Ground-state bootstrap of a loop of three Josephson junctions

Superconducting islands 1 and 2 and the ground, 0, are joined by the junctions 1–0 (area 0.75), 1–2 (area 2, flux phase π) and 2–0 (two pairs at a time). A junction of the default area, 1, has capacitance C and Josephson energy 4, in units of e²/2C. A further capacitance C joins each of 1–0 and 2–0. H = 4nᵀc⁻¹n + V, where c is the capacitance matrix in units of C, nⱼ = −i ∂/∂φⱼ counts Cooper pairs, with no cut-off, and
  V = −3 cos φ₁ + 8 cos(φ₁ − φ₂) − 4 cos 2φ₂.
Bound the ground energy E₀ on both sides.

Bounds, including derived ones, are rounded outwards (lower ones down, upper ones up). Gaps and growth factors come from the printed numbers.

Here c = [3.75, −2; −2, 4], so the charging energy is (16n₁² + 16n₁n₂ + 15n₂²)/11. The ground state is invariant under (φ₁, φ₂) → (−φ₁, −φ₂). For an angle θ, write i[H, θ] = 2κm with [θ, m] = i, and V′ = i[m, V]. The stationarity of m sin tθ is the recursion 2κt⟨m cos tθ m⟩ = ⟨V′ sin tθ⟩ − ½κt³⟨cos tθ⟩. For instance, at t = 1:
  θ = φ₁: κ = 16/11, m = n₁ + 0.5n₂, V′ = 3 sin φ₁ − 4 sin(φ₁ − φ₂) + 4 sin 2φ₂
    ⟨m cos θ m⟩ = (33 − 16⟨cos φ₁⟩ − 44⟨cos φ₂⟩ − 33⟨cos 2φ₁⟩ + 44⟨cos(2φ₁ − φ₂)⟩ − 44⟨cos(φ₁ + 2φ₂)⟩ + 44⟨cos(φ₁ − 2φ₂)⟩)/64
  θ = φ₁ − φ₂: κ = 15/11, m = (8n₁ − 7n₂)/15, V′ = (24 sin φ₁ − 120 sin(φ₁ − φ₂) − 56 sin 2φ₂)/15
    ⟨m cos θ m⟩ = (−1320 + 264⟨cos φ₂⟩ + 616⟨cos(φ₁ + φ₂)⟩ − 225⟨cos(φ₁ − φ₂)⟩ − 264⟨cos(2φ₁ − φ₂)⟩ + 1320⟨cos(2φ₁ − 2φ₂)⟩ − 616⟨cos(φ₁ − 3φ₂)⟩)/900
  θ = 2φ₂: κ = 60/11, m = (8n₁ + 15n₂)/30, V′ = (12 sin φ₁ + 28 sin(φ₁ − φ₂) + 60 sin 2φ₂)/15
    ⟨m cos θ m⟩ = (165 − 77⟨cos(φ₁ + φ₂)⟩ − 225⟨cos 2φ₂⟩ − 33⟨cos(φ₁ + 2φ₂)⟩ + 33⟨cos(φ₁ − 2φ₂)⟩ + 77⟨cos(φ₁ − 3φ₂)⟩ − 165⟨cos 4φ₂⟩)/900

For a real periodic F, H is the local energy ε = (H exp F)/exp F plus a positive form in the operators ∂ⱼ − ∂ⱼF. Take
  F = 0.8 cos φ₁ − 1.4 cos(φ₁ − φ₂) + 0.4 cos 2φ₂
  ∂₁F = −0.8 sin φ₁ + 1.4 sin(φ₁ − φ₂)
  ∂₂F = −1.4 sin(φ₁ − φ₂) − 0.8 sin 2φ₂
  ε = (−1231 − 1010 cos φ₁ + 448 cos φ₂ + 256 cos 2φ₁ + 392 cos(φ₁ + φ₂) + 3350 cos(φ₁ − φ₂) − 1000 cos 2φ₂ − 448 cos(2φ₁ − φ₂) + 256 cos(φ₁ + 2φ₂) − 256 cos(φ₁ − 2φ₂) + 735 cos(2φ₁ − 2φ₂) − 392 cos(φ₁ − 3φ₂) + 240 cos 4φ₂)/550
A sum of squares proves ε ≥ −10.12, so E₀ ≥ −10.12. With more harmonics,
  F = 0.86 cos φ₁ − 1.3 cos φ₂ − 1.68 cos(φ₁ − φ₂) + 0.12 cos 2φ₂ + 0.03 cos(2φ₁ − φ₂) − 0.07 cos(2φ₁ − 2φ₂)
  ε = (−807199 − 667376 cos φ₁ − 63300 cos φ₂ + 122260 cos 2φ₁ − 122432 cos(φ₁ + φ₂) + 1351936 cos(φ₁ − φ₂) − 482500 cos 2φ₂ + 144 cos(2φ₁ + φ₂) − 228448 cos(2φ₁ − φ₂) + 33024 cos(φ₁ + 2φ₂) + 292000 cos(φ₁ − 2φ₂) − 93600 cos 3φ₂ + 12384 cos(3φ₁ − φ₂) + 340140 cos(2φ₁ − 2φ₂) − 56448 cos(φ₁ − 3φ₂) + 8640 cos 4φ₂ − 42448 cos(3φ₁ − 2φ₂) + 25336 cos(2φ₁ − 3φ₂) + 423 cos(4φ₁ − 2φ₂) + 70560 cos(3φ₁ − 3φ₂) − 4704 cos(2φ₁ − 4φ₂) − 1932 cos(4φ₁ − 3φ₂) + 2940 cos(4φ₁ − 4φ₂))/220000
Now ε ≥ −9.64, so E₀ ≥ −9.64.

At level L, an operator O combines products of up to L of V's exponentials, and of up to L − 1 with one nⱼ. Every state has ⟨O†O⟩ ≥ 0, and the ground state is stationary and has ⟨O†[H, O]⟩ ≥ 0 too. The least and greatest ⟨H⟩ that they allow bound E₀, by exactly checked semidefinite duals. The gap is from the lower bound to the best trial energy, relative to the zero-point energy, E₀ − min V ≈ 5.54.

L | operators | lower, from ⟨O†O⟩ alone | lower | upper | gap | seconds
1 | 9 | −10.11 | −9.96 | none | 0.090 | 0.05
2 | 39 | −9.4659 | −9.46344 | −4.40 | 1.5×10⁻⁴ | 0.5
3 | 103 | −9.46287 | −9.462634 | −6.04 | 2.3×10⁻⁶ | 16

Trial states give E₀ ≤ −8.58 (a product state) and E₀ ≤ −9.462621 (all |nⱼ| ≤ 15). With constraints left out at level 2:

restriction | lower | distance from the best trial energy grows by
only multiples of one term's angle | −9.474 | ×14
⟨O†[H, O]⟩ ≥ 0 only at level 1, stationarity kept | −9.4657 | ×3.8
no product of two exponentials | −9.493 | ×37
no new operator uses φ₁ | −9.489 | ×32
no new operator uses 2φ₂ | −9.4673 | ×5.7

The constraints bound other means too. The last two columns are uncertified.

mean of | certified at level 2, with ⟨H⟩ ≤ the trial energy | an optimum of ⟨O†O⟩ ≥ 0 at level 1 | product state
cos φ₁ | [0.8449, 0.8464] | 0.84 | 0.87
cos(φ₁ − φ₂) | [−0.87257, −0.87218] | −0.87 | −0.78
cos 2φ₂ | [0.6178, 0.6191] | 0.65 | 0.67
n₁² | [1.0477, 1.0507] | 0.90 | 0.87
n₁n₂ | [−0.6559, −0.6534] | −0.58 | 0 within 10⁻⁴
n₂² | [1.4304, 1.4353] | 1.10 | 1.24

O = −sin φ₁ + 0.3 sin(φ₁ − φ₂) has zero mean, ⟨O[H, O]⟩ ≤ 1.527 and ⟨O²⟩ ≥ 0.341, so E₁ − E₀ ≤ 4.479 (diagonalization gives 4.284). The harmonic approximation min V + ½Σω, with min V ≈ −15 and ω ≈ 4.75, 7.19, gives −9.03, which is provably too high.